Frustrated O(5) quantum rotors on the lattice of corner-sharing octahedra

Each site of the infinite lattice of corner-sharing octahedra (the anion sites of a cubic perovskite) has a unit vector n with 5 components, whose squared angular momentum L² has levels l(l + 3). A site has 8 neighbours.
H = ½ Σ L_i² + 8 Σ_⟨ij⟩ n_i·n_j.
Bound the ground-state energy per site, e.

Bounds are rounded outwards (lower ones down, upper ones up). Gaps come from the printed bounds.

Write the coupling as −32n·γn, where the matrix γ has −1/8 on bonds. Since (Σ n)² ≥ 0 on each triangle, −1 ≤ γ ≤ 1/2, and dropping L² gives e ≥ −16. Next give each bond the share |γ_ij| of its ends' kinetic energy. Its ground state is rotation invariant, and there it is |γ_ij| times the pendulum L² − 64 cos θ, with cos θ = −n_i·n_j, which is tridiagonal on the zonal harmonics C_l, since cos θ C_l = ((l + 3)C_(l+1) + l C_(l−1))/(2l + 3). Its off-diagonal entries are negative, so putting any positive numbers in place of the C_l bounds it by the least ratio of a row's value to its C_l. Successive ratios C_l/C_(l−1) = 0.685, 0.57, 0.477, 0.402, 0.343, 0.303, 0.346, 1, 1, … give at least −43.89. The shares add up to ½ per site, so e ≥ −21.945.

Completing a square gives L_i² ≥ div F_i − F_i² for any tangent field F_i. For a matrix B = b(γ), let F_i be the part of (Bn)_i tangent to the sphere, and s = n_i·(Bn)_i. Then L_i² ≥ 4(B_ii − s) + s² − (Bn)_i², and s² − 4s ≥ −4. What is left of H is a quadratic form in unit vectors, which its extreme eigenvalue bounds, so
e ≥ 2 tr b − 2 − ½ max(b² + 64γ),
with the trace taken per site and the maximum over −1 ≤ γ ≤ 1/2. Closed walks give tr γ² = 8/8² = 1/8, tr γ³ = −16/8³ = −1/32, tr γ⁴ = 168/8⁴, tr γ⁵ = −720/8⁵ and tr γ⁶ = 5408/8⁶, while tr γ = 0.
b = 4.25 − 5.65γ has tr b = 4.25 and b² + 64γ = 18.0625 + 15.975γ + 31.9225γ² ≤ 34.031, so e ≥ −10.516.
b = 5.53 − 6.99γ − 4.82γ² has tr b = 4.9275 and b² + 64γ = 30.5809 − 13.3094γ − 4.4491γ² + 67.3836γ³ + 23.2324γ⁴ ≤ 32.689, so e ≥ −8.490.
b = 5.67 − 6.13γ − 5.95γ² − 3.96γ³ has tr b = 5.05 and b² + 64γ = 32.1489 − 5.5142γ − 29.8961γ² + 28.0406γ³ + 83.9521γ⁴ + 47.124γ⁵ + 15.6816γ⁶ ≤ 32.389, so e ≥ −8.095.
The spherical model's b = √(32 − 64γ) has tr b ≥ 5.2361 by Gauss quadrature, so e ≥ −7.528.

From above, independent rotors with |ψ|² = exp(κ cos θ), about axes that sum to zero on each triangle, have ⟨cos θ⟩ = m(κ) = I_(5/2)(κ)/I_(3/2)(κ) and energy ½κm − 16m². At κ = 9.5, m = 0.80186 and e ≤ −6.478. If |ψ|² is the distribution of the directions of correlated Gaussian vectors, the bound is only −3.522.

The table collects the lower bounds, by the degree of b. Gaps to −6.478 are relative to the best trial state's |e|, 6.478.
method | e ≥ | gap | seconds
single bonds | −21.945 | 239% | –
degree 1 | −10.516 | 62% | 0.003
degree 2 | −8.490 | 31% | 0.005
degree 3 | −8.095 | 25% | 0.008
degree 5 | −7.724 | 19% | 0.03
degree 8 | −7.590 | 17% | 0.1
square root | −7.528 | 16% | 0.1
So −7.528 ≤ e ≤ −6.478. Second-order perturbation theory gives −(4 × 64)/20 ≈ −12.800, below the proved floor.

With the coupling scaled, and the better lower bound's gap relative to the size of the upper bound:
factor | e ≥ (bonds) | e ≥ (square root) | e ≤ | state | gap
1/8 | −1.233 | −0.209 | −0.142 | Gaussian | 47%
1/4 | −3.588 | −0.763 | −0.514 | Gaussian | 48%
1/2 | −9.26 | −2.60 | −1.81 | product | 44%
2 | −49.32 | −19.19 | −17.77 | product | 8.0%
4 | −106.68 | −45.06 | −43.14 | product | 4.5%
16 | −468.40 | −216.12 | −212.50 | product | 1.7%